Boundary terms in a cluster bound for the extended Hubbard model on the strained honeycomb lattice at n = 1/3

Spin-½ electrons move on an infinite two-dimensional lattice with sites A and B in each cell. Each cell's bonds, with the far end's cell offset in brackets, are of two types:
  α (zigzag chains): B–A(1,0), B–A(0,1), with t = 1, V = −0.5
  β (between chains): A–B, with t = 0.7, V = −0.35
Each site has three bonds.

  H = Σ_bonds [−t T_ij + V n_i n_j] + Σ_sites U d_i,

with T_ij = Σ_σ (c†_iσ c_jσ + h.c.), n_i = n_i↑ + n_i↓ and d_i = n_i↑ n_i↓. Here U = 12. There are n = 1/3 electrons per site, or 2/3 per cell, and e is the ground-state energy per site.

Take the cluster B00 A01 B01 A02 B10 A11, with sites numbered 1 to 6 in that order. Sites are named by position, so B10 is site B of cell (1,0). Which equalities between the means of equivalent operators raise its lower bound on e most, starting from equal weights?

Bounds are rounded outwards (lower ones down, upper ones up). Gaps and percentages come from the printed numbers.

Averaging a ground state over the lattice's symmetries keeps its energy and gives equivalent terms equal means. All sites are equivalent. So if a cluster operator h has the same total coefficient, for each type of term, as one cell of H − μ Σ n_i, then 2e − (2/3)μ = ⟨h⟩, which is at least the lowest level λ of h over all sectors of particle number and Sᶻ. Each bound has its own best μ, and a cluster's means refer to a mixture of the lowest states of h with the right density. The cluster has the bonds α 12 34 36 56, β 23. Equal weights give
  h = −0.5(T_12 + T_34 + T_36 + T_56) − 0.7 T_23 + 4(d_1 + d_2 + d_3 + d_4 + d_5 + d_6) − 0.25(n_1 n_2 + n_3 n_4 + n_3 n_6 + n_5 n_6) − 0.35 n_2 n_3 − μ[(1/3)(n_1 + n_2 + n_3 + n_4 + n_5 + n_6)],
and e ≥ −0.9423 at μ ≈ −1.30. The largest sector has 400 states. Some of the means that should agree are (uncertified)
  d_1 0.0004, d_2 0.009, d_3 0.023, d_4 0.001, d_5 0.0002, d_6 0.004;
  T_12 0.568, T_34 0.636, T_36 0.830, T_56 0.468;
  n_1 n_2 0.028, n_3 n_4 0.060, n_3 n_6 0.150, n_5 n_6 0.011;
  n_1 0.174, n_2 0.501, n_3 0.594, n_4 0.196, n_5 0.146, n_6 0.390.

Upper bounds come from trial states. Uncorrelated sites, filled at random so as to minimize just the on-site terms, have energy −0.075. A Hartree–Fock state (local spins up to 0.17, a net spin of 0.17 per site) gives e ≤ −0.6403. Separate strips holding 8/9 of the bonds, in matrix-product states of bond dimension 120, give e ≤ −0.6620. A gap is the distance from a lower bound to −0.6620, relative to the energy −0.075 + 0.6620 = 0.5870 gained over the uncorrelated sites.

If operators F and G are equivalent in the lattice, a multiple of F − G may be added to h, and the best one forces ⟨F⟩ = ⟨G⟩. We write Y_ij = Σ_σ (c†_iσ c_jσ + h.c.)(n_i,−σ − n_j,−σ)². For the five types of operator whose means disagree most, among simple ones on up to three orbitals, imposing just the most violated relation gives
  n_3 − n_5, with mean 0.448: e ≥ −0.8969;
  T_26 − T_15, with mean 0.436: e ≥ −0.9040;
  T_36 − T_56, with mean 0.362: e ≥ −0.9245;
  Y_36 − Y_56, with mean 0.210: e ≥ −0.8980;
  n_6 T_23 − n_1 T_23, with mean 0.201: e ≥ −0.9317.
Each step below makes such trials and keeps the best, reoptimizing all coefficients. An arrow is a translation, and ~ another symmetry.
step | F | G | their sites | ⟨F⟩, ⟨G⟩ before | both after | lower bound | its rise as a share of the starting gap
1 | n_3 | n_5 | B01 → B10 | 0.594, 0.146 | 0.422 | −0.8969 | 16%
2 | n_6 T_23 | n_1 T_23 | A11 A01 B01 ~ B00 A01 B01 | 0.275, 0.042 | 0.153 | −0.8737 | 8.3%
3 | n_2 | n_4 | A01 → A02 | 0.471, 0.145 | 0.316 | −0.8512 | 8.0%
4 | n_3 | n_1 | B01 → B00 | 0.415, 0.232 | 0.346 | −0.8387 | 4.5%
5 | Y_13 | Y_15 | B00 B01 ~ B00 B10 | 0.092, 0.043 | 0.073 | −0.8331 | 2.0%
6 | T_35 | T_46 | B01 B10 ~ A02 A11 | 0.610, 0.545 | 0.579 | −0.8313 | 0.6%
7 | Y_26 | Y_15 | A01 A11 ~ B00 B10 | 0.096, 0.062 | 0.077 | −0.8292 | 0.7%
8 | n_3 T_45 | n_6 T_45 | B01 A02 B10 ~ A11 A02 B10 | 0.141, 0.112 | 0.130 | −0.8285 | 0.2%
9 | T_26 | T_24 | A01 A11 ~ A01 A02 | 0.604, 0.575 | 0.596 | −0.8280 | 0.2%

Steps 2, 5, 6, 7, 8 and 9 bring in operators that h did not contain. Rounded to three decimals, the final certificate, at μ = −2.075, adds to h
  0.3(n_3 − n_5) + 0.356(n_6 T_23 − n_1 T_23) + 0.186(n_2 − n_4) + 0.095(n_3 − n_1) + 0.384(Y_13 − Y_15) + 0.175(T_35 − T_46) + 0.248(Y_26 − Y_15) + 0.159(n_3 T_45 − n_6 T_45) + 0.065(T_26 − T_24).
With 0, 1, 2, … electrons the lowest levels are about 0.00, −0.273, −0.273, −0.273, −0.18, 0.58, 1.62, 4.90, 8.94, 13.10, 17.42, 22.13, 26.90. The proved minimum gives e ≥ [−0.2728 − 2.075 × 2/3]/2 ≥ −0.8281. A separate certificate, not shown, has less rounded coefficients, and its own minimum over all particle numbers gives −0.8280.

Optimizing the weights of H's terms imposes 16 relations and gives −0.8283. Whole families, with S_i the spin at i, P_ij = c†_i↑ c†_i↓ c_j↓ c_j↑ + h.c., X_ij = Σ_σ (c†_iσ c_jσ + h.c.) n_i,−σ, S_ij = ½ c†_i σ c_j + h.c. (σ being the Pauli matrices) and R_kij = c†_k↑ c†_k↓ (c_i↓ c_j↑ + c_j↓ c_i↑) + h.c., add to that:
family | more relations | lower bound | share of that gap closed
+ T_ij | 4 | −0.8256 | 1.6%
+ n_i n_j | 4 | −0.8256 | 1.6%
+ n_k T_ij | 27 | −0.8256 | 1.6%
+ R_kij | 27 | −0.8256 | 1.6%
+ S_k·S_ij | 27 | −0.8256 | 1.6%
+ S_i·S_j | 7 | −0.8256 | 1.6%
+ X_ij | 21 | −0.8256 | 1.6%
+ Y_ij | 7 | −0.8256 | 1.6%
+ the families on up to two orbitals together | 78 | −0.8256 | 1.6%
The single families' largest mismatches at the optimized weights are T_15 0.614 against T_13 0.572; n_1 n_3 0.083 against n_1 n_5 0.054; n_3 T_15 0.160 against n_5 T_13 0.129; R_613 0.043 against R_615 0.035; S_5·S_13 −0.097 against S_3·S_15 −0.120; S_1·S_5 −0.041 against S_1·S_3 −0.062; X_31 0.043 against X_51 0.035; Y_13 0.086 against Y_15 0.070.
The families P_ij, n_i d_j, d_i d_j, d_k T_ij, n_k n_i n_j, n_k S_i·S_j and d_k S_i·S_j, with 124 relations in all, gain next to nothing alone and have no row. The last row took 1 s from a warm start, and the nine chosen relations reach 98% of its gain over their starting point.

The gap 0.1636 of the best bound splits among the terms of H by the difference of their uncertified means:
term | coefficient per site | mean in the bound | in the best trial state | part of the gap
d_i | 12 | 0.00305 | 0.00170 | −0.0162
T_ij on α bonds | −1 | 0.61188 | 0.52383 | 0.0881
n_i n_j on α bonds | −0.5 | 0.05792 | 0.06645 | −0.0043
T_ij on β bonds | −0.35 | 0.59890 | 0.31194 | 0.1004
n_i n_j on β bonds | −0.175 | 0.06639 | 0.09241 | −0.0046
These approximate parts add up to 0.1634.

Result: −0.8256 ≤ e ≤ −0.6620, a gap of 28%. The lower bound comes from adding the family T_ij, by a separate certificate that is not shown. The best mean-field energy found, −0.6403, is too high by 0.0217 to 0.1853.